Lowest level of an undecomino with free and repulsive walls

· · A · ·
· B C D E
F G H I ·
· J K · ·

In the union of these 11 unit squares, a particle has the energy ∫|∇ψ|² + ∮αψ², so that ∂ψ/∂n + αψ = 0 on the boundary. Here α = 0.5 along the left of F, the left of A and the top of A; and α = 0 (free, or Neumann) on every other wall. Bound the lowest eigenvalue λ, in the continuum. Then bound the probabilities of some well-occupied squares.

Bounds, including those on probabilities, are rounded outwards (lower ones down, upper ones up). Gaps and the probabilities' ranges come from the printed bounds.

A constant ψ gives λ ≤ (0.5×3)/11 = 3/22. Along a straight run of squares, the energy per unit probability is at least the lowest level of an interval with the same length and end coefficients.

direction | runs | length | α at the ends | level ≥
along x | A | 1 | 0, 0.5 | 0.4267
along x | BCDE | 4 | 0, 0 | 0
along x | FGHI | 4 | 0, 0.5 | 0.0724
along x | JK | 2 | 0, 0 | 0
along y | ACHK | 4 | 0, 0.5 | 0.0724
along y | BGJ | 3 | 0, 0 | 0
along y | DI | 2 | 0, 0 | 0
along y | E, F | 1 | 0, 0 | 0

No square's two runs are cheaper than B's, so slicing gives only λ ≥ 0.

From above, try a piecewise bilinear ψ with these corner values:

 ·  ·  7  9  ·  ·
 · 16 13 15 19 20
11 15 17 18 19 20
11 16 18 19 19  ·
 · 18 19 19  ·  ·

Summed over A to K, ∫|∇ψ|² = (240 + 40 + 88 + 60 + 6 + 124 + 30 + 12 + 4 + 28 + 4)/6 = 106 and ∫ψ² = (4476 + 8386 + 8974 + 11370 + 13692 + 6382 + 9816 + 11670 + 12658 + 11356 + 12658)/36 = 6191/2. The integral of ψ² is 865/3 where α = 0.5. So λ ≤ 1501/18573 ≤ 0.08082.

Hersch's method gives each shared edge its own number p, and adds p∫ψ² over that edge to the energy on one side and −p∫ψ² on the other, which changes nothing in total. Each square then separates into intervals with these Robin coefficients at their ends (α at walls), and λ is at least the lowest square's level. The table gives each interval's two coefficients and its ground state, with rounded constants and coordinates measured within the square, and adds up the exact levels, each rounded down.

square | x ends: ground state | y ends: ground state | level ≥
A | (0.5, 0): cos(0.653(1−x)) | (−0.564, 0.5): cosh(0.594(1−y) + 1.2) | 0.4267 − 0.3534 = 0.0733
B | (0, 0.085): cos(0.287x) | (−0.01, 0): cosh(0.100(1−y)) | 0.0826 − 0.0101 = 0.0725
C | (−0.085, −0.208): cosh(0.552x − 0.16) | (−0.08, 0.564): cos(0.614y + 0.13) | −0.3045 + 0.3765 = 0.0720
D | (0.208, −0.074): cos(0.337x − 0.55) | (−0.04, 0): cosh(0.201(1−y)) | 0.1134 − 0.0406 = 0.0728
E | (0.074, 0): cos(0.269(1−x)) | (0, 0): 1 | 0.0722
F | (0.5, −0.281): sin(0.270x + 0.50) | (0, 0): 1 | 0.0731
G | (0.281, −0.057): cos(0.440x − 0.57) | (−0.125, 0.01): cosh(0.348(1−y) + 0.029) | 0.1933 − 0.1209 = 0.0724
H | (0.057, −0.033): cos(0.148x − 0.37) | (−0.026, 0.08): cos(0.226y + 0.11) | 0.0219 + 0.0509 = 0.0728
I | (0.033, 0): cos(0.181(1−x)) | (0, 0.04): cos(0.199y) | 0.0326 + 0.0394 = 0.0720
J | (0, −0.047): cosh(0.219x) | (0, 0.125): cos(0.346y) | −0.0478 + 0.1199 = 0.0721
K | (0.047, 0): cos(0.215(1−x)) | (0, 0.026): cos(0.161y) | 0.0462 + 0.0257 = 0.0719

Hence λ ≥ 0.0719, set by K. Subdividing tightens this. Each row below uses the optimal p on its grid for the lower bound, and Rayleigh–Ritz with piecewise biquadratic functions for the upper one. Graded parts grow as 1:3:5:… from both ends.

parts per side | numbers p | functions | lower | upper | gap/upper | time
1 | 13 | 63 | 0.0724 | 0.0768 | 5.7% | 8 ms
2 equal | 70 | 213 | 0.0744 | 0.0764 | 2.6% | 20 ms
4 graded | 316 | 777 | 0.07551 | 0.07607 | 0.74% | 30 ms
8 graded | 1336 | 2961 | 0.07586 | 0.07602 | 0.21% | 0.1 s
16 graded | 5488 | 11553 | 0.075965 | 0.076003 | 0.050% | 0.4 s

Add a potential ±v where the ground state has probability P. As a trial state it gives λ(±v) ≤ λ ± vP, so with λ ≤ 0.076003, Hersch's lower bounds on λ(+v) and λ(−v) confine P.

place | v | λ(+v) ≥ | λ(−v) ≥ | proved range of P | best trial state
E | 0.02 | 0.078347 | 0.073430 | 11.7% to 12.9% | 12.3%
I | 0.05 | 0.081472 | 0.070209 | 10.9% to 11.6% | 11.3%
K | 0.05 | 0.081374 | 0.070255 | 10.7% to 11.5% | 11.1%
D | 0.05 | 0.081109 | 0.070587 | 10.2% to 10.9% | 10.5%